Ground-state energy of soft matter in 7 dimensions with the flat-topped repulsion exp(−(r/1.04)³)

Identical classical particles lie in 7 dimensions at mean density 1, with the pair energy v(r) = exp(−(r/1.04)³). They may coincide. Bound e₀, the infimum of the energy per particle e over all periodic configurations, with any cell and any number of particles in it.

Bounds are rounded outwards (lower ones down, upper ones up). Unless stated otherwise, gaps come from the printed bounds.

Poisson summation gives, for any smooth and rapidly falling radial h,
e = [ĥ(0) − h(0)]/2 + ½ Σ n (v − h)(r) + ½ Σ m ĥ(k),
where n is the mean number of partners at distance r, m ≥ 0 is the Bragg intensity at |k| > 0 (1 for each reciprocal vector of a lattice), and transforms use exp(−2πik·x). The first term is Cohn and Kumar's bound if h ≤ v and ĥ ≥ 0. Numerically v̂(0) = 17.273, and v̂ dips to −0.036 at k = 1.04, so h = v isn't allowed. The E₇* crystal has its first Bragg shell at 1.346, and putting that at the dip would take (1.346/1.04)⁷ = 6.1 particles per site.

The best trial crystal from a wider scan, and four of its rivals, with each pair on a site costing v(0) = 1. Both v and e use the unrounded r, and e covers all shells, with the tail bounded.
crystal | per site | first three r (n) on other sites | v(r) | e, at most
D₇⁺ | 7 | 1.747 (448), 1.867 (588), 2.557 (3136) | 0.00875, 0.00306, 3.51×10⁻⁷ | 5.861
D₇⁺ | 6 | 1.709 (384), 1.827 (504), 2.501 (2688) | 0.0118, 0.00443, 9.07×10⁻⁷ | 5.893
D₇⁺ | 8 | 1.78 (512), 1.903 (672), 2.606 (3584) | 0.00662, 0.00218, 1.46×10⁻⁷ | 5.927
E₇ | 7 | 1.777 (882), 2.513 (5292), 3.078 (14504) | 0.00680, 7.41×10⁻⁷, 5.5×10⁻¹² | 6.003
E₇* | 7 | 1.699 (392), 1.962 (882), 2.596 (4032) | 0.0127, 0.00121, 1.77×10⁻⁷ | 6.033

A certificate of degree 3. With x = 0.6πr² and y = πk²/0.6, the transform takes x, x², x³ times e⁻ˣ to 3.5 − y, 15.75 − 9y + y², 86.625 − 74.25y + 16.5y² − y³ times 0.6^(−7/2) e⁻ʸ. So
h = (0.995 + 0.101x + 0.15x² − 0.021x³) e⁻ˣ has
ĥ = 0.6^(−7/2) (1.891875 + 0.10825y − 0.1965y² + 0.021y³) e⁻ʸ.
Interval arithmetic proves h ≤ v and ĥ ≥ 0. It's nearly tight at r = 0 (v = 1.000, h = 0.9950), r = 1.88 (v = 0.002720, h = 0.002705) and k = 1.07 (ĥ = 4.9×10⁻⁵). With ĥ(0) = 11.307 it gives e₀ ≥ 5.15.

Higher degrees, verified in the same way, with the best of five widths. Gaps are relative to the correlation energy, 2.776, by which the upper bound undercuts the 8.637 of uncorrelated particles. The shells (uncertified) are the first with a weight over 0.001 in the relaxed optimum, the cheapest n, m ≥ 0 that obey Poisson's formula to that degree. No configuration need have them.
degree | x/πr² | r (n) | k (m) | lower bound | gap | seconds (for that width)
3 | 0.6 | 0 (6.22), 1.882 (1528) | 1.068 (210) | 5.188 | 24% | 0.03
7 | 0.6 | 0 (6), 1.816 (1085), 2.697 (1.14×10⁴) | 1.041 (155), 1.546 (1609) | 5.659 | 7.3% | 0.05
15 | 0.6 | 0 (5.88), 1.8 (1000), 2.603 (7362) | 1.037 (145), 1.5 (1070) | 5.745 | 4.2% | 0.08
27 | 0.6 | 0 (5.86), 1.799 (994), 2.595 (7085) | 1.037 (145), 1.496 (1032) | 5.750 | 4.0% | 0.1
Degree 41 gave no better verified bound. So 5.750 ≤ e₀ ≤ 5.861.

The gap, from unrounded values, shell by shell in the best trial state:
shell | n or m | share of gap
r = 0 | 6 | under 0.1%
r = 1.747 | 448 | 21.8%
r = 1.867 | 588 | 26.3%
k = 1.002 | 64 | 28.1%
k = 1.071 | 84 | 17.2%
k = 1.467 | 448 | 2.3%
Farther shells supply 4.3%.

The last h also proves e₀ ≥ 6.25ρ − 0.5 at every density ρ. If no two particles are closer than r₀, h ≤ v is only needed beyond it, and degree 41 gives e ≥ 5.760 for r₀ = 0.05, e ≥ 5.789 for r₀ = 0.1 and e ≥ 5.896 for r₀ = 0.2. So no configuration that keeps all particles 0.2 apart can reach e₀.